Raising a lower bound with T1 and T2 operators, a few at a time: 6 electrons in 6 orbitals of nitrosyl chloride

Nitrosyl chloride (ClNO, SMILES O=NCl). Bond lengths in Å: O–N 1.16; N–Cl 1.79. We keep 6 electrons in 6 localized RHF/cc-pVDZ orbitals, and freeze the other 26. Filled in the mean field: 1 = sp(N), 2 = σ(N–Cl), 3 = π(O–N). Empty: 4 = π*(O–N), 5 = σ*(N–Cl), 6 = outer sp(N). Outer orbitals lie beyond the valence shells.

Let a_p and b_p remove an up and a down electron from orbital p, and E_pq = a_p†a_q + b_p†b_q. Then H = Σ h_pq E_pq + ½ Σ (pq|rs) (E_pq E_rs − δ_qr E_ps) is defined by these rounded integrals, with h_pq = h_qp and (pq|rs) = (qp|rs) = (rs|pq). Any others are set to zero. That can drop small repulsion integrals, apart from their mean field, which we add to h. With that and the rounding, this H is only a model of the active space. Energies are in millihartree.
h11 = −3411, h22 = −3054, h33 = −2908, h44 = −2745, h55 = −2544, h66 = −1710, h12 = −238, h15 = −38, h16 = 502, h25 = −562, h26 = −108, h34 = 403, h56 = −1
(11|11) = 815, (11|22) = 471, (11|33) = 460, (11|44) = 558, (11|55) = 514, (11|66) = 639, (22|22) = 614, (22|33) = 372, (22|44) = 421, (22|55) = 535, (22|66) = 396, (33|33) = 601, (33|44) = 574, (33|55) = 412, (33|66) = 386, (44|44) = 604, (44|55) = 464, (44|66) = 454, (55|55) = 532, (55|66) = 425, (66|66) = 554
(12|12) = 33, (13|13) = 33, (14|14) = 71, (15|15) = 52, (16|16) = 134, (24|24) = 14, (25|25) = 151, (34|34) = 181, (45|45) = 20, (46|46) = 20, (56|56) = 18
(11|15) = −22, (11|16) = −194, (11|25) = 170, (11|26) = 28, (11|34) = −161, (22|12) = 47, (22|15) = 50, (22|16) = −75, (22|25) = 36, (22|26) = 22, (22|34) = −92, (33|15) = −13, (33|16) = −79, (33|25) = 112, (33|26) = 15, (33|34) = 54, (44|12) = 14, (44|16) = −121, (44|25) = 135, (44|26) = 19, (44|34) = −20, (55|12) = 28, (55|15) = 27, (55|16) = −107, (55|25) = 81, (55|26) = 16, (55|34) = −85, (55|56) = 13, (66|15) = −24, (66|16) = −117, (66|25) = 116, (66|26) = 20, (66|34) = −115
(12|15) = 38, (12|25) = 15, (12|56) = −12, (13|14) = −47, (13|46) = 13, (14|24) = 13, (14|45) = 12, (14|46) = −20, (15|56) = −13, (16|25) = −68, (16|26) = −14, (16|34) = 60, (16|56) = −16, (24|45) = 15, (25|34) = −48, (36|46) = −12

E₀ is the lowest energy of this finite-basis H for 6 electrons with total spin 0. ⟨H⟩ is linear in the moments γ_pq = ⟨E_pq⟩ and Γ(pq|rs) = ⟨E_pq E_rs⟩ − δ_qr γ_ps, the spin-free one- and two-electron reduced density matrices (RDMs). As H is real, we can take the state to be real, with γ_pq = γ_qp and Γ(pq|rs) = Γ(rs|pq) = Γ(qp|sr). Minimizing ⟨H⟩ over all values of the moments that meet a chosen set of necessary conditions is a semidefinite program, and gives a lower bound (the variational 2-RDM method, or bootstrap).

Our operators are the excitations E_pq, the triplet excitations M_pq = √6 b_p†a_q, the singlet pairs S_pq = b_q a_p + b_p a_q, the triplet pairs T_pq = √6 a_q a_p, the hole pairs S† and T†, and c_p = √2 a_p and c†. The square roots only clear fractions. Averaging a state over all directions of its spin leaves γ and Γ unchanged, so we always do so, for trial states too. Then γ and Γ determine the averages of our operators' products, through ⟨a_p†a_q⟩ = γ_pq/2, ⟨a_p†b_r†b_s a_q⟩ = [2Γ(pq|rs) + Γ(ps|rq)]/6 and ⟨a_p†a_r†a_s a_q⟩ = [Γ(pq|rs) − Γ(ps|rq)]/6, and the same with a and b exchanged.

The N-representability conditions that we impose are:
- Sum rules, two for the number of electrons and one for the total spin: Σ γ_pp = 6, Σ_r Γ(pq|rr) = 5γ_pq and Σ_r Γ(pr|rq) = −γ_pq.
- The square O†O has ⟨O†O⟩ ≥ 0 for every real combination O of the operators in a chosen basis, so that their moment matrix ⟨A†B⟩ is positive semidefinite. It has a block for each type of operator, and the constant 1 counts as type E. Complete blocks give the P (S, T), Q (S†, T†) and G (E, M) conditions.

For a cubic operator O, the three-body terms cancel in the anticommutator {O†, O} = O†O + OO†, which we take as its square. So ⟨{O†, O}⟩ ≥ 0 is one more condition on the same moments (Erdahl). Cubic operators in the basis get blocks of their own, with entries ⟨{A†, B}⟩. The blocks Ec and Ma hold the products E_pq c_r (spin 1/2) and M_pq a_r (spin 3/2), and if complete they give the T2 condition. Sc and Ta hold S_pq c_r (spin 1/2) and T_pq a_r (spin 3/2), and give T1. Not all are independent, as S_pq c_r + S_qr c_p + S_rp c_q = 0.

This H is small enough to diagonalize, so we do that first. To make a trial state, we take the main kets of the exact lowest state, and optimize and round their amplitudes. This trial state, which we don't normalize, gives an upper bound. In its kets, pq creates the singlet pair a_p†b_q† + a_q†b_p†, and pp creates a_p†b_p†.
ψ = 1000|11 22 33⟩ − 203|11 22 44⟩ − 118|11 33 55⟩ − 51|22 33 44⟩ − 47|22 33 66⟩ − 39|22 33 55⟩ + 26|11 44 55⟩ + 26|16 25 33⟩ − 24|12 33 55⟩ − 24|16 22 34⟩ + 23|11 25 34⟩ − 21|11 22 34⟩ + 11|22 44 66⟩ − 8|12 33 66⟩ + 8|22 44 55⟩ − 7|16 25 44⟩ + 7|33 44 55⟩ + 7|33 55 66⟩ − 6|11 33 44⟩ + 6|16 22 33⟩ − 6|16 22 44⟩ + 5|11 25 33⟩ + 5|12 44 55⟩ + 5|15 22 33⟩ + 4|11 22 55⟩ + 4|16 34 55⟩ + 3|12 33 44⟩ − 3|14 22 36⟩ − 3|16 33 55⟩ + 3|22 34 55⟩ + 2|11 25 44⟩ + 2|11 26 34⟩ + 2|11 34 55⟩ + 2|12 44 66⟩ − 2|15 22 34⟩ + 2|15 26 33⟩ + 2|16 44 55⟩ − 2|22 33 56⟩ + 2|22 34 66⟩ − 2|25 33 44⟩ − 2|25 33 66⟩ − 2|25 34 66⟩ − 2|44 55 66⟩
Its energy is U ≈ −11719.429, and its correlation energy, counted from its first ket, is 83. The orbitals hold 1.98, 1.97, 1.92, 0.09, 0.04 and 0.01 electrons, each rounded separately. By the gap we mean U minus the lower bound, and by a gain or loss a rise or fall of the lower bound. We also use E₀ to judge our progress and decide when to stop.

We start with every linear and quadratic operator in the basis. The bound is then −11723.98.

At each step we look for single operators or small groups that would rule out the current minimizer, and shortlist them, mainly by cheap estimates that use ψ. We try each candidate by solving again, and keep the one that raises the bound most per operator. Those that we show or work through are picked afterwards: the winner, and a sample that favours large gains and violations. Choices are made before rounding, and ties or very near ties are broken arbitrarily. Gains, losses and computed bounds follow from the rounded gaps, so a very small gain or loss shows as zero. Moments, matrix entries, weights and other diagnostics are each rounded from unrounded values, so they can disagree in the last digits, or show as zero when small. Numbers are computed in floating point unless they are called proved. Proved bounds are rounded outwards, and the windows between them come from the printed numbers, as do percentages. By the minimizer we mean the optimal moments, taken near their analytic centre if they aren't unique.

The dual solution is a certificate: it writes ⟨H⟩ as the bound plus nonnegative terms, such as weighted squares. A term's slack is its value in ψ, so the slacks add up to the gap and show where the bound, or ψ, falls short. In a tight certificate, an operator's square can therefore have a large weight only if the operator nearly annihilates ψ. A certificate's split into squares isn't unique, so squares that we quote in different places can come from different splits.

Step 1. The gap is 4.55. We try 33 candidates, and show 4.
Terms with most slack, taking at most one from each block: the square of E34 + 0.77 E16 − 0.52 E25 − 0.79 + … with weight 196 has 0.7; the square of M13 + 0.64 M14 + 0.4 M23 + 0.31 M31 + … with weight 11 has 0.36; the square of S11† − 0.61 S34† − 0.59 S33† − 0.31 S16† + … with weight 61 has 0.26.
The off-diagonal moments that lower the minimizer's energy most, relative to ψ, are Γ(16|16) = −0.107 (−0.094 in ψ; coefficient 134 in ⟨H⟩, counting every term with this moment), Γ(25|25) = −0.241 (−0.232 in ψ; coefficient 151 in ⟨H⟩), Γ(25|34) = 0.103 (0.090 in ψ; coefficient −96 in ⟨H⟩) and Γ(34|34) = −0.394 (−0.388 in ψ; coefficient 181 in ⟨H⟩).
Gains from some candidates: E45c2 → 0.01; M34a5, M42a4, M43a5 and M53a4 → 0.10; S13c4, S33c1, S34c6 and S44c1 → 0.34; T14a6 → 0.04.
A larger group can help where its members can't. So when progress is slow, we may also add many of a block's operators at once, and repeatedly drop those that the certificate needs least. Of the groups along the way that are small enough for one step (never over 14) and keep over 15% of the gain that the pruning starts with, we take the one that gains most per operator. Blocks that are hardly violated or lack fewer than four operators are left out. A dash means that the operators added gain too little to be worth pruning, or that pruning left no such group. In blocks Ec, Ma and Sc the pruning starts from only 64 of the missing operators.
block | lowest eigenvalue if complete | missing operators | gain from all | group left by pruning | its gain | per operator
Ec | −0.043 | 216 | 4.33 | E11c1, E11c2, E12c1, E14c4, E22c1, E23c3, E31c3, E31c4, E33c6, E34c1, E36c3, E41c3, E44c1, E55c1 | 0.22 | 0.016
Ma | −0.037 | 90 | 3.07 | M12a5, M13a4, M23a4, M31a4, M41a3, M51a2 | 0.57 | 0.10
Sc | −0.042 | 90 | 3.13 | S11c6, S33c1, S34c6, S44c1, S44c6, S55c6 | 0.70 | 0.12
Ta | −0.014 | 20 | 0.25 | T13a4, T23a5 | 0.04 | 0.020
We keep S11c6, S33c1, S34c6, S44c1, S44c6 and S55c6.

Step 2. The gap is 3.85. We try 31 candidates, and show 6.
Gains from some candidates: M13a5, M31a5 and M32a5 → 0.04; S11c2 → 0.06; S12c6 → 0.13; S15c6 → 0.02; S56c1 → 0.01; T13a4 → 0.00.
We again add many operators at once and prune them. In blocks Ec, Ma and Sc the pruning starts from only 64 of the missing operators.
block | lowest eigenvalue if complete | missing operators | gain from all | group left by pruning | its gain | per operator
Ec | −0.030 | 216 | 3.63 | – | – | –
Ma | −0.028 | 90 | 2.37 | M12a5, M13a4, M23a4, M31a4, M32a4, M33a5, M41a3, M42a3, M44a5, M51a2 | 0.55 | 0.055
Sc | −0.029 | 84 | 2.43 | S11c2, S33c2, S33c6, S34c1, S44c2, S55c2 | 0.58 | 0.10
Ta | −0.0077 | 20 | 0.14 | – | – | –
We keep S12c6, which takes three electrons from sp(N), σ(N–Cl) and outer sp(N).

If a square averages to −v at the minimizer, forcing it up to zero should raise the bound by about kv²/2, where k is its stiffness. A new operator often gains more than that, since it allows other squares too. One extra solve gives the stiffness of every square: 1/k = gᵀ(∇²Φ)⁻¹g, where g is the gradient of that average with respect to the independent moments, and Φ = −μ Σ log det is the interior-point solver's barrier, summed over the blocks and scalar inequalities, at the central path's point with μ = gap/200.

Step 3. The gap is 3.72. We try 48 candidates, and show 11.
(a) The minimizer has Γ(13|23) = 0.011 (0.001 in ψ; coefficient 0 in ⟨H⟩) and Γ(12|33) = 0.019 (0.015 in ψ; coefficient 0 in ⟨H⟩). For A = M32a5, B = M31a5 and C = M13a5,
⟨{A†, A}⟩ = 3γ33 − 2Γ(22|33) + Γ(22|55) − Γ(23|32) − Γ(25|52) − 2Γ(33|55) − Γ(35|53) = −0.001
⟨{A†, B}⟩ = −2Γ(12|33) + Γ(12|55) − Γ(13|32) − Γ(15|52) = −0.004, ⟨{B†, B}⟩ = 3γ33 − 2Γ(11|33) + Γ(11|55) − Γ(13|31) − Γ(15|51) − 2Γ(33|55) − Γ(35|53) = 0.04
⟨{A†, C}⟩ = −3Γ(13|23) = −0.034, ⟨{B†, C}⟩ = −3Γ(13|13) = −0.050, ⟨{C†, C}⟩ = 3γ11 − 2Γ(11|33) − 2Γ(11|55) − Γ(13|31) − Γ(15|51) + Γ(33|55) − Γ(35|53) = 0.26
So O = A + 0.3B + 0.2C has ⟨{O†, O}⟩ = −0.0090, against 0.0065 in ψ.
Adding M13a5, M31a5 and M32a5 would give the enlarged matrix the lowest eigenvalue −0.0078, whose eigenvector's square has stiffness 1300, which suggests a gain of 0.04. They gain 0.04, and separately they gain 0.00, 0.00 and 0.00.
(b) The minimizer has Γ(14|24) = −0.05 (−0.01 in ψ; coefficient 26 in ⟨H⟩) and γ66 = 0.0114 (0.0094 in ψ). For A = S12c6, B = S11c6, C = S11c5 and D = S44c6,
⟨{A†, A}⟩ = 4 − 2γ11 − 2γ22 − 2γ66 + 2Γ(11|22) + Γ(11|66) + 2Γ(12|21) + Γ(22|66) = 0.0148
⟨{A†, B}⟩ = −4γ12 + 4Γ(11|12) + 2Γ(12|66) = 0.0001, ⟨{B†, B}⟩ = 8 − 8γ11 − 4γ66 + 4Γ(11|11) + 4Γ(11|66) = 0.034
⟨{A†, C}⟩ = 2Γ(12|56) = 0.0324, ⟨{B†, C}⟩ = −4γ56 + 4Γ(11|56) = 0.006, ⟨{C†, C}⟩ = 8 − 8γ11 − 4γ55 + 4Γ(11|11) + 4Γ(11|55) = 0.146
⟨{A†, D}⟩ = 4Γ(14|24) = −0.198, ⟨{B†, D}⟩ = 4Γ(14|14) = −0.367, ⟨{C†, D}⟩ = 0, ⟨{D†, D}⟩ = 8 − 8γ44 − 4γ66 + 4Γ(44|44) + 4Γ(44|66) = 7.59
So O = A + 0.5B − 0.2C + 0.05D has ⟨{O†, O}⟩ = −0.0041, against 0.0071 in ψ.
Adding S11c5 would give eigenvalue −0.0038 and stiffness 8900, so we expect 0.06. It gains 0.11.
Gains from other candidates: M13a5 and M32a5 → 0.01; M13a5, M32a5 and M53a5 → 0.02; S13c4 → 0.11; S14c3 → 0.10; S25c6, S26c5 and S55c1 → 0.13; S26c5 → 0.08; S34c2 → 0.02; S34c5 → 0.03; S44c2 → 0.04.
We keep S11c5, which takes three electrons from sp(N) and σ*(N–Cl). Since S11c5 takes an electron from the nearly empty σ*(N–Cl), and its adjoint puts an electron into the nearly full sp(N), both nearly annihilate ψ, and its square averages to only 0.15 there. The new certificate has S11c5 in the square of S11c6 + 0.37 S12c6 − 0.29 S34c6 − 0.09 S11c5 + …, with weight 72, and its cross terms with S11c5 supply −10 of the coefficient −24 of Γ(12|56) in ⟨H⟩.

Step 4. The gap is 3.61. We try 30 candidates, and show 8.
(a) The minimizer has γ66 = 0.0114 (0.0094 in ψ) and γ55 = 0.042 (0.038 in ψ). For A = S11c6, B = S15c2, C = S44c6 and D = S55c6,
⟨{A†, A}⟩ = 8 − 8γ11 − 4γ66 + 4Γ(11|11) + 4Γ(11|66) = 0.0348
⟨{A†, B}⟩ = 2Γ(15|62) = 0.0049, ⟨{B†, B}⟩ = 4 − 2γ11 − 2γ22 − 2γ55 + Γ(11|22) + 2Γ(11|55) + 2Γ(15|51) + Γ(22|55) = 0.0012
⟨{A†, C}⟩ = 4Γ(14|14) = −0.373, ⟨{B†, C}⟩ = 0, ⟨{C†, C}⟩ = 8 − 8γ44 − 4γ66 + 4Γ(44|44) + 4Γ(44|66) = 7.59
⟨{A†, D}⟩ = 4Γ(15|15) = −0.355, ⟨{B†, D}⟩ = 2Γ(15|26) = −0.057, ⟨{C†, D}⟩ = 4Γ(45|45) = 0.00, ⟨{D†, D}⟩ = 8 − 8γ55 − 4γ66 + 4Γ(55|55) + 4Γ(55|66) = 7.80
So O = A − 0.9B + 0.05C + 0.04D has ⟨{O†, O}⟩ = −0.0032, against 0.0054 in ψ.
Adding S15c2 would give eigenvalue −0.0051 and stiffness 8900, so we expect 0.12. It gains 0.15.
(b) The minimizer has Γ(24|45) = −0.003 (0.001 in ψ; coefficient 30 in ⟨H⟩) and Γ(15|44) = −0.011 (0.000 in ψ; coefficient 0 in ⟨H⟩). For A = M22a5, B = M42a4 and C = M12a5,
⟨{A†, A}⟩ = 3γ22 − 3Γ(22|22) − Γ(22|55) − 2Γ(25|52) = 0.006
⟨{A†, B}⟩ = −2Γ(24|45) − Γ(25|44) = 0.0089, ⟨{B†, B}⟩ = 3γ44 − Γ(22|44) − 2Γ(24|42) − 3Γ(44|44) = 0.012
⟨{A†, C}⟩ = 3γ12 − 3Γ(12|22) − 2Γ(12|55) − Γ(15|52) = −0.006, ⟨{B†, C}⟩ = −2Γ(14|45) − Γ(15|44) = 0.008, ⟨{C†, C}⟩ = 3γ11 − 2Γ(11|22) − 2Γ(11|55) − Γ(12|21) − Γ(15|51) + Γ(22|55) − Γ(25|52) = 0.012
So O = A − 0.8B + 0.7C has ⟨{O†, O}⟩ = −0.012, against 0.010 in ψ.
Adding M12a5, M22a5 and M42a4 would give eigenvalue −0.0052 and stiffness 5200, so we expect 0.07. They gain 0.06, though none of them helps alone.
Gains from other candidates: S12c5 → 0.02; S13c4 → 0.09; S14c3, S24c3 and S45c3 → 0.12; S22c5 → 0.07; S25c6 and S55c1 → 0.13; S34c2 → 0.03.
We keep S15c2, which takes three electrons from sp(N), σ(N–Cl) and σ*(N–Cl). Since S15c2 takes an electron from the nearly empty σ*(N–Cl), and its adjoint puts an electron into the nearly full sp(N), both nearly annihilate ψ, and its square averages to only 0.0056 there. The new certificate has S15c2 in the square of S11c6 + 0.53 S12c6 − 0.52 S34c6 − 0.52 S15c2 + 0.32 S44c1 + …, with weight 35, and its cross terms with S15c2 supply 23 of the coefficient 30 of Γ(24|54) in ⟨H⟩.

Step 5. The gap is 3.46. We try 48 candidates, and show 8.
Slack in each block or other part of the certificate, leaving out any that rounds to zero: E 1.48, M 0.66, S 0.15, S† 0.60, T 0.01, T† 0.13, Sc 0.43.
(a) The minimizer has γ44 = 0.094 (0.089 in ψ). For A = T13a4,
⟨{A†, A}⟩ = 6 − 3γ11 − 3γ33 − 3γ44 + Γ(11|33) + Γ(11|44) − Γ(13|31) − Γ(14|41) + Γ(33|44) − Γ(34|43) = −0.0013
So O = A has ⟨{O†, O}⟩ = −0.0013, against 0.00025 in ψ.
Adding T13a4 would give eigenvalue −0.0013 and stiffness 4700, so we expect less than 0.01. It gains 0.00.
(b) The minimizer has γ44 = 0.094 (0.089 in ψ) and γ66 = 0.0114 (0.0094 in ψ). For A = S36c4, B = S34c6 and C = S44c1,
⟨{A†, A}⟩ = 4 − 2γ33 − 2γ44 − 2γ66 + Γ(33|44) + 2Γ(33|66) + 2Γ(36|63) + Γ(44|66) = 0.00119
⟨{A†, B}⟩ = −2 + γ33 + γ44 + γ66 − Γ(33|44) − Γ(33|66) − Γ(34|43) − Γ(36|63) + Γ(46|64) = −0.00544, ⟨{B†, B}⟩ = 4 − 2γ33 − 2γ44 − 2γ66 + 2Γ(33|44) + Γ(33|66) + 2Γ(34|43) + Γ(44|66) = 0.0199
⟨{A†, C}⟩ = −2Γ(13|46) − 2Γ(16|43) = −0.008, ⟨{B†, C}⟩ = 2Γ(16|43) = 0.056, ⟨{C†, C}⟩ = 8 − 4γ11 − 8γ44 + 4Γ(11|44) + 4Γ(44|44) = 0.36
So O = A + 0.4B − 0.03C has ⟨{O†, O}⟩ = −0.00052, against 0.00054 in ψ.
Adding S36c4 would give eigenvalue −0.00090 and stiffness 21000, so we expect 0.01. It gains 0.01.
(c) The minimizer has γ44 = 0.094 (0.089 in ψ). For A = S34c6, B = S13c4, C = S44c1 and D = S33c1,
⟨{A†, A}⟩ = 4 − 2γ33 − 2γ44 − 2γ66 + 2Γ(33|44) + Γ(33|66) + 2Γ(34|43) + Γ(44|66) = 0.0199
⟨{A†, B}⟩ = γ16 − Γ(13|36) + Γ(14|46) − Γ(16|33) = 0.0042, ⟨{B†, B}⟩ = 4 − 2γ11 − 2γ33 − 2γ44 + 2Γ(11|33) + Γ(11|44) + 2Γ(13|31) + Γ(33|44) = 0.0114
⟨{A†, C}⟩ = 2Γ(16|43) = 0.0564, ⟨{B†, C}⟩ = 2γ34 − 2Γ(11|34) − 2Γ(13|41) − 2Γ(34|44) = −0.0270, ⟨{C†, C}⟩ = 8 − 4γ11 − 8γ44 + 4Γ(11|44) + 4Γ(44|44) = 0.357
⟨{A†, D}⟩ = 2Γ(16|34) = −0.185, ⟨{B†, D}⟩ = 2γ34 + 2Γ(13|41) − 2Γ(33|34) = 0.090, ⟨{C†, D}⟩ = 4Γ(34|34) = −1.569, ⟨{D†, D}⟩ = 8 − 4γ11 − 8γ33 + 4Γ(11|33) + 4Γ(33|33) = 7.57
So O = A − 0.9B − 0.7C − 0.1D has ⟨{O†, O}⟩ = −0.0072, against 0.012 in ψ.
Adding S13c4 would give eigenvalue −0.0041 and stiffness 8200, so we expect 0.07. It gains 0.10.
Gains from other candidates: M33a4 and M43a4 → 0.04; S14c3 → 0.07; S22c5 → 0.08; S23c4 → 0.02; S26c5 → 0.09.
We keep S13c4, which takes three electrons from sp(N), π(O–N) and π*(O–N).

Step 6. The gap is 3.36. We try 48 candidates, and show 14.
Terms with most slack: the square of E34 + 0.7 E16 − 0.51 E25 − 0.72 + … with weight 179 has 0.6; the square of M11 + 0.81 M66 + 0.37 M21 − 0.22 M56 + … with weight 106 has 0.35; the square of S34c6 − 0.6 S44c1 − 0.37 S13c4 − 0.29 S11c6 + … with weight 35 has 0.25.
(a) The minimizer has γ44 = 0.094 (0.089 in ψ) and γ66 = 0.0113 (0.0094 in ψ). For A = S36c4 and B = S34c6,
⟨{A†, A}⟩ = 4 − 2γ33 − 2γ44 − 2γ66 + Γ(33|44) + 2Γ(33|66) + 2Γ(36|63) + Γ(44|66) = 0.0006
⟨{A†, B}⟩ = −2 + γ33 + γ44 + γ66 − Γ(33|44) − Γ(33|66) − Γ(34|43) − Γ(36|63) + Γ(46|64) = −0.0051, ⟨{B†, B}⟩ = 4 − 2γ33 − 2γ44 − 2γ66 + 2Γ(33|44) + Γ(33|66) + 2Γ(34|43) + Γ(44|66) = 0.019
So O = A + 0.3B has ⟨{O†, O}⟩ = −0.00075, against 0.00059 in ψ.
Adding S36c4 would give eigenvalue −0.0012 and stiffness 10000, so we expect 0.01. It gains 0.02.
(b) The minimizer has Γ(33|34) = −0.044 (−0.040 in ψ; coefficient 108 in ⟨H⟩) and Γ(44|44) = 0.088 (0.084 in ψ). For A = M33a4 and B = M43a4,
⟨{A†, A}⟩ = 3γ33 − 3Γ(33|33) − Γ(33|44) − 2Γ(34|43) = 0.004
⟨{A†, B}⟩ = 3γ34 − 3Γ(33|34) − 3Γ(34|44) = 0.0086, ⟨{B†, B}⟩ = 3γ44 − Γ(33|44) − 2Γ(34|43) − 3Γ(44|44) = 0.005
So O = A − B has ⟨{O†, O}⟩ = −0.0082, against 0.00020 in ψ.
Adding M33a4 and M43a4 would give eigenvalue −0.0042 and stiffness 12000, so we expect 0.11. They gain 0.08, though neither helps alone.
(c) The minimizer has Γ(13|46) = −0.024 (−0.015 in ψ; coefficient 26 in ⟨H⟩). For A = S13c4, B = S33c6, C = S34c6 and D = S44c6,
⟨{A†, A}⟩ = 4 − 2γ11 − 2γ33 − 2γ44 + 2Γ(11|33) + Γ(11|44) + 2Γ(13|31) + Γ(33|44) = 0.0125
⟨{A†, B}⟩ = 2Γ(13|46) = −0.0480, ⟨{B†, B}⟩ = 8 − 8γ33 − 4γ66 + 4Γ(33|33) + 4Γ(33|66) = 0.3405
⟨{A†, C}⟩ = γ16 − Γ(13|36) + Γ(14|46) − Γ(16|33) = 0.0011, ⟨{B†, C}⟩ = −4γ34 + 4Γ(33|34) + 2Γ(34|66) = −0.0403, ⟨{C†, C}⟩ = 4 − 2γ33 − 2γ44 − 2γ66 + 2Γ(33|44) + Γ(33|66) + 2Γ(34|43) + Γ(44|66) = 0.019
⟨{A†, D}⟩ = −2Γ(14|36) − 2Γ(16|34) = 0.164, ⟨{B†, D}⟩ = 4Γ(34|34) = −1.569, ⟨{C†, D}⟩ = −4γ34 + 4Γ(34|44) + 2Γ(34|66) = 0.163, ⟨{D†, D}⟩ = 8 − 8γ44 − 4γ66 + 4Γ(44|44) + 4Γ(44|66) = 7.58
So O = A + 0.8B + 0.4C + 0.14D has ⟨{O†, O}⟩ = −0.0070, against 0.0065 in ψ.
Adding S33c6 would give eigenvalue −0.0054 and stiffness 1900, so we expect 0.03. It gains 0.02.
Gains from other candidates: M12a5, M22a5 and M42a4 → 0.06; M22a4, M33a4 and M43a4 → 0.08; S22c1 → 0.01; S22c5 → 0.08; S25c6 → 0.09; S22c6 → 0.09; S26c5 → 0.08; S33c2, S34c5 and S44c2 → 0.12; S34c2 → 0.01; S56c2 → 0.08; S66c1 → 0.01.
We keep S25c6, which takes three electrons from σ(N–Cl), σ*(N–Cl) and outer sp(N).

Step 7. The gap is 3.27. We try 49 candidates, and show 6.
Off the diagonal, the energy is lowered most by γ34 = −0.0337 (−0.0313 in ψ; coefficient 806 in ⟨H⟩), Γ(25|34) = 0.106 (0.090 in ψ; coefficient −96 in ⟨H⟩) and Γ(25|25) = −0.242 (−0.232 in ψ; coefficient 151 in ⟨H⟩).
Gains from some candidates: S14c3, S24c3 and S34c5 → 0.08; S16c2 → 0.02; S22c5 → 0.07; S33c2, S44c2 and S55c2 → 0.18; S33c6 → 0.02; T12a5 → 0.00.
We again add many operators at once and prune them. In blocks Ec, Ma and Sc the pruning starts from only 64 of the missing operators.
block | lowest eigenvalue if complete | missing operators | gain from all | group left by pruning | its gain | per operator
Ec | −0.024 | 216 | 3.05 | E31c3, E31c4, E32c3, E32c4, E33c1, E33c2, E33c5, E34c1, E34c2, E35c3, E41c3, E42c3, E44c5, E45c4 | 0.14 | 0.010
Ma | −0.022 | 90 | 1.83 | M11a5, M12a5, M12a6, M13a4, M32a3, M32a4, M41a3, M42a4, M44a5, M51a2, M52a5 | 0.57 | 0.052
Sc | −0.026 | 79 | 1.85 | S11c2, S16c5, S22c1, S22c5, S22c6, S33c2, S33c5, S34c5, S44c2, S55c1, S55c2, S66c5 | 0.97 | 0.081
Ta | −0.0059 | 20 | 0.13 | – | – | –
We keep S11c2, S16c5, S22c1, S22c5, S22c6, S33c2, S33c5, S34c5, S44c2, S55c1, S55c2 and S66c5.

Step 8. The gap is 2.299. We try 30 candidates, and show 8.
Slack by part: E 0.82, M 0.46, S 0.13, S† 0.25, T 0.03, T† 0.13, Sc 0.48.
Terms with most slack: the square of E16 − 0.82 E25 + 0.54 E34 − 0.38 + … with weight 235 has 0.38; the square of S34c5 + 0.45 S55c2 + 0.44 S11c6 + 0.28 S16c5 + … with weight 51 has 0.21.
add | lowest eigenvector of the enlarged matrix | eigenvalue −v | eigenvector's square in ψ | k | kv²/2 | gain
M11a3, M33a4, M43a4 | 0.7 M43a4 − 0.7 M33a4 + 0.3 M11a3 | −0.0075 | 0.0014 | 8600 | 0.24 | 0.338
M33a4, M43a4 | 0.8 M43a4 − 0.6 M33a4 | −0.0052 | 0.00010 | 18000 | 0.24 | 0.258
S12c5 | 0.8 S12c5 − 0.3 S22c6 − 0.3 S15c2 − 0.2 S11c6 + … | −0.0044 | 0.0012 | 7000 | 0.068 | 0.137
S14c3 | 0.6 S14c3 + 0.5 S34c6 − 0.4 S44c1 − 0.3 S34c5 + … | −0.0033 | 0.0022 | 10000 | 0.054 | 0.100
S23c4 | 0.5 S34c5 + 0.5 S23c4 + 0.4 S55c2 + 0.2 S25c6 + … | −0.0034 | 0.0044 | 7300 | 0.042 | 0.068
S25c1 | 0.7 S25c1 + 0.4 S22c6 + 0.4 S15c2 + 0.3 S11c6 + … | −0.0027 | 0.0010 | 24000 | 0.087 | 0.137
S34c1 | 0.5 S34c1 − 0.4 S34c6 + 0.4 S13c4 + 0.4 S44c1 + … | −0.0025 | 0.0021 | 19000 | 0.059 | 0.100
T13a4 | T13a4 | −0.00038 | 0.00025 | 9200 | 0.001 | 0.001
We keep S12c5, which takes three electrons from sp(N), σ(N–Cl) and σ*(N–Cl). The new certificate has S12c5 in the square of S12c5 − 0.56 S22c6 + 0.35 S15c2 + 0.2 S22c5 + …, with weight 50, and its cross terms with S12c5 supply 80 of the coefficient 94 of Γ(12|22) in ⟨H⟩.

Step 9. The gap is 2.162. We try 25 candidates, and show 13.
(a) The minimizer has γ55 = 0.0409 (0.0375 in ψ) and γ66 = 0.0107 (0.0094 in ψ). For A = S26c5, B = S25c6, C = S16c5 and D = S34c5,
⟨{A†, A}⟩ = 4 − 2γ22 − 2γ55 − 2γ66 + Γ(22|55) + 2Γ(22|66) + 2Γ(26|62) + Γ(55|66) = 0.00363
⟨{A†, B}⟩ = −2 + γ22 + γ55 + γ66 − Γ(22|55) − Γ(22|66) − Γ(25|52) − Γ(26|62) + Γ(56|65) = −0.00785, ⟨{B†, B}⟩ = 4 − 2γ22 − 2γ55 − 2γ66 + 2Γ(22|55) + Γ(22|66) + 2Γ(25|52) + Γ(55|66) = 0.01831
⟨{A†, C}⟩ = −2γ12 + Γ(12|55) + 2Γ(12|66) + 2Γ(16|62) = −0.00374, ⟨{B†, C}⟩ = γ12 − Γ(12|55) − Γ(12|66) − Γ(15|52) − Γ(16|62) = 0.0023, ⟨{C†, C}⟩ = 4 − 2γ11 − 2γ55 − 2γ66 + Γ(11|55) + 2Γ(11|66) + 2Γ(16|61) + Γ(55|66) = 0.027
⟨{A†, D}⟩ = 2Γ(23|64) + 2Γ(24|63) = −0.00127, ⟨{B†, D}⟩ = −Γ(23|64) − Γ(24|63) = 0.0006, ⟨{C†, D}⟩ = 2Γ(13|64) + 2Γ(14|63) = −0.0087, ⟨{D†, D}⟩ = 4 − 2γ33 − 2γ44 − 2γ55 + 2Γ(33|44) + Γ(33|55) + 2Γ(34|43) + Γ(44|55) = 0.022
So O = A + 0.4B + 0.1C + 0.1D has ⟨{O†, O}⟩ = −0.00017, against 0.00057 in ψ.
Adding S26c5 would give eigenvalue −0.0018 and stiffness 8300, so we expect 0.013. It gains 0.036.
(b) The minimizer has Γ(44|44) = 0.088 (0.084 in ψ) and Γ(33|34) = −0.0431 (−0.0402 in ψ; coefficient 108 in ⟨H⟩). For A = M43a4 and B = M33a4,
⟨{A†, A}⟩ = 3γ44 − Γ(33|44) − 2Γ(34|43) − 3Γ(44|44) = 0.0011
⟨{A†, B}⟩ = 3γ34 − 3Γ(33|34) − 3Γ(34|44) = 0.0078, ⟨{B†, B}⟩ = 3γ33 − 3Γ(33|33) − Γ(33|44) − 2Γ(34|43) = 0.006
So O = A − 0.7B has ⟨{O†, O}⟩ = −0.0069, against 0.00015 in ψ.
Adding M33a4 and M43a4 would give eigenvalue −0.0046 and stiffness 18000, so we expect 0.19. They gain 0.217, though neither helps alone.
Gains from other candidates: S14c3 → 0.066; S26c1 → 0.036; S34c1 → 0.066; S34c2 → 0.087; S35c4 → 0.023; S36c4 → 0.015; S44c5 → 0.016; S46c3 → 0.015; S56c1 → 0.023; S56c2 → 0.036; S66c2 → 0.076.
We keep M33a4 and M43a4. The new certificate has M33a4 in the square of M43a4 − 0.77 M33a4, with weight 47.

Step 10. The gap is 1.945. We try 30 candidates, and show 9.
add | eigenvector | −v | in ψ | k | kv²/2 | gain
M11a3 | 0.7 M33a4 − 0.6 M43a4 − 0.4 M11a3 | −0.0024 | 0.0019 | 14000 | 0.040 | 0.084
M54a5 | 0.7 M43a4 − 0.6 M33a4 + 0.3 M54a5 | −0.0015 | 0.0012 | 8700 | 0.010 | 0.022
S16c2 | 0.5 S22c5 − 0.4 S16c2 − 0.3 S11c6 + 0.3 S12c5 + … | −0.00078 | 0.0010 | 41000 | 0.012 | 0.028
S23c4 | 0.6 S34c5 + 0.5 S23c4 + 0.3 S55c2 + 0.3 S11c6 + … | −0.0029 | 0.0044 | 7300 | 0.031 | 0.060
S24c3, S45c3 | 0.6 S45c3 − 0.5 S34c5 + 0.4 S24c3 − 0.2 S44c2 + … | −0.0056 | 0.0046 | 1900 | 0.030 | 0.083
S33c6 | 0.6 S13c4 + 0.5 S34c5 + 0.4 S33c6 + 0.3 S55c2 + … | −0.0017 | 0.0029 | 8200 | 0.012 | 0.021
S66c1 | 0.7 S34c5 − 0.4 S11c6 − 0.3 S25c6 − 0.1 S66c1 + … | −0.00048 | 0.0020 | 170000 | 0.020 | 0.030
S66c2 | 0.7 S34c5 + 0.4 S16c5 + 0.3 S55c2 + 0.1 S66c2 + … | −0.0016 | 0.0018 | 27000 | 0.035 | 0.074
T15a6, T25a6 | 0.9 T25a6 + 0.3 T15a6 | −0.0010 | 0.0025 | 23000 | 0.012 | 0.017
We keep M11a3, which takes two electrons from sp(N) and π(O–N) and puts one into sp(N).

Step 11. The gap is 1.861. We try 30 candidates, and show 7.
add | eigenvector | −v | in ψ | k | kv²/2 | gain
M23a5, M54a5 | 0.6 M43a4 − 0.6 M33a4 + 0.5 M54a5 + 0.1 M11a3 + … | −0.0038 | 0.0018 | 3900 | 0.028 | 0.039
S14c3, S24c3, S45c3 | 0.7 S45c3 − 0.5 S34c5 + 0.3 S24c3 + 0.3 S14c3 + … | −0.0084 | 0.0039 | 1900 | 0.067 | 0.125
S15c6 | 0.6 S11c6 + 0.5 S34c5 − 0.4 S15c6 − 0.3 S25c6 + … | −0.00067 | 0.0034 | 31000 | 0.007 | 0.023
S34c2 | 0.4 S34c2 + 0.4 S22c5 − 0.3 S34c6 + 0.3 S13c4 + … | −0.0019 | 0.0020 | 13000 | 0.023 | 0.059
S45c3 | 0.7 S45c3 − 0.5 S34c5 − 0.2 S34c6 − 0.2 S16c5 + … | −0.0045 | 0.0033 | 1300 | 0.013 | 0.038
S66c2 | 0.7 S34c5 + 0.4 S16c5 + 0.4 S55c2 + 0.1 S66c2 + … | −0.0016 | 0.0018 | 27000 | 0.035 | 0.065
T15a6, T25a6 | 0.9 T25a6 + 0.3 T15a6 | −0.0011 | 0.0023 | 25000 | 0.015 | 0.020
We keep S66c2, which takes three electrons from σ(N–Cl) and outer sp(N).

In tables, O combines the new operators, and perhaps some already in the basis, so that its square has a negative average at the minimizer.

Step 12, showing only what we keep:
step | gap | add | O | ⟨{O†, O}⟩ | in ψ | gain
12 | 1.796 | S34c2 | (no short one found with round coefficients and a sizeable violation) | – | – | 0.056

Step 13. The gap is 1.740. We try 48 candidates, and show 5.
Gains from some candidates: M54a5 → 0.022; S14c3 → 0.022; S36c4 → 0.045; S46c3 → 0.045; T15a6 and T25a6 → 0.010.
We again add many operators at once and prune them. In blocks Ec and Ma the pruning starts from only 64 of the missing operators.
block | lowest eigenvalue if complete | missing operators | gain from all | group left by pruning | its gain | per operator
Ec | −0.014 | 216 | 1.519 | – | – | –
Ma | −0.012 | 87 | 0.657 | M11a2, M12a5, M22a5, M31a3, M41a4, M42a4, M62a6 | 0.160 | 0.023
Sc | −0.011 | 64 | 0.363 | S33c6, S34c1 | 0.100 | 0.050
Ta | −0.0054 | 20 | 0.055 | – | – | –
We keep S33c6 and S34c1.

Steps 14 to 16, showing only what we keep:
step | gap | add | O | ⟨{O†, O}⟩ | in ψ | gain
14 | 1.640 | S23c4 | S13c4 + S34c5 + 0.8 S23c4 + 0.7 S34c1 + 0.2 S16c5 + 0.2 S44c2 | −0.00086 | 0.012 | 0.042
15 | 1.598 | S26c5 | S26c5 + 0.4 S25c6 + 0.3 S16c5 + 0.3 S34c5 + 0.07 S66c2 + 0.04 S44c2 | −0.00029 | 0.0012 | 0.047
16 | 1.551 | S66c1 | (no short one found with round coefficients and a sizeable violation) | – | – | 0.032

Step 17. The gap is 1.519. We try 41 candidates, and show 7.
Slack by part: E 0.58, M 0.16, S 0.13, S† 0.11, T 0.01, T† 0.07, Ma 0.02, Sc 0.44.
Terms with most slack: the square of E16 − 0.93 E25 + 0.43 E34 − 0.24 + … with weight 246 has 0.29; the square of S34c5 + 0.83 S11c6 + 0.42 S16c5 − 0.36 S34c6 + … with weight 48 has 0.17; the square of M11 + 0.98 M66 + 0.41 M21 − 0.36 M56 + … with weight 32 has 0.08.
Gains from some candidates: M11a4 → 0.004; M12a3 and M63a6 → 0.001; M22a4 → 0.001; M54a5 → 0.007; S26c1 → 0.021; S35c4 → 0.023; S45c3 → 0.023.
We again add many operators at once and prune them. In blocks Ec and Ma the pruning starts from only 64 of the missing operators.
block | lowest eigenvalue if complete | missing operators | gain from all | group left by pruning | its gain | per operator
Ec | −0.0071 | 216 | 1.298 | – | – | –
Ma | −0.0085 | 87 | 0.468 | M11a2, M12a5, M21a2, M51a5, M62a6 | 0.126 | 0.025
Sc | −0.0063 | 59 | 0.142 | S26c1, S44c5 | 0.039 | 0.020
Ta | −0.00091 | 20 | 0.010 | – | – | –
We keep M11a2, M12a5, M21a2, M51a5 and M62a6.

At steps 10 and 14 we also tried adding many operators at once and pruning them, but got no better small group. With 39 operators added, the bound is −11720.822 and the gap is 1.393. We stop here to keep the program small.

To judge what completing one block would gain, we can add up kv²/2 over the negative eigenvectors that it would have at the last minimizer:
block | lowest eigenvalue | Σ kv²/2 | gain
Ec | −0.0061 | 1.1 | 1.172
Ma | −0.0061 | 0.30 | 0.342
Sc | −0.0052 | 0.066 | 0.108
Ta | −0.0011 | 0.023 | 0.016
Completing every cubic block would leave a gap of 0.220.

Call an orbital full if it holds over 1.5 electrons in ψ, empty if under 0.5, and otherwise half-full. This is what the bound loses when a whole class of operators is taken out of the basis, leaving aside the constant and any linear operators:
block | takes electrons from | puts them into | operators | loss
Ma | full, full | full | 3 | 0.184
Ma | empty, full | full | 2 | 0.230
Ma | empty, full | empty | 3 | 0.320
Sc | full, full, full | – | 4 | 0.783
Sc | empty, full, full | – | 13 | 1.514
Sc | empty, empty, full | – | 11 | 1.328
Sc | empty, empty, empty | – | 3 | 0.284

The sum-of-squares certificate for the conditions that we chose, rounded to rational numbers and verified in exact arithmetic, proves E₀ ≥ −11720.823. These are some of its main squares:
weight | operator | slack
78 | S11c6 + 0.4 S12c6 − 0.21 S15c2 + 0.2 S22c5 + … | 0.07
47 | S26c5 + 0.44 S25c6 + 0.44 S34c5 − 0.42 S34c1 + … | 0.05
36 | S34c5 + 0.44 S16c5 − 0.29 S34c6 + 0.28 S44c1 + … | 0.11
29 | S12c5 − 0.38 S11c5 − 0.35 S15c2 + 0.33 S22c5 + … | 0.03
18 | S34c1 − 0.71 S33c6 − 0.54 S55c2 − 0.53 S22c5 + … | 0.06
16 | S34c6 + 0.96 S25c6 − 0.95 S44c1 − 0.67 S13c4 + … | 0.07

With the trial state, we have proved −11720.823 ≤ E₀ ≤ −11719.429, a window of 1.394, or 1.7% of ψ's correlation energy. Our earlier diagonalization gave E₀ ≈ −11719.524, so the lower bound is off by 1.299 and the upper by 0.095.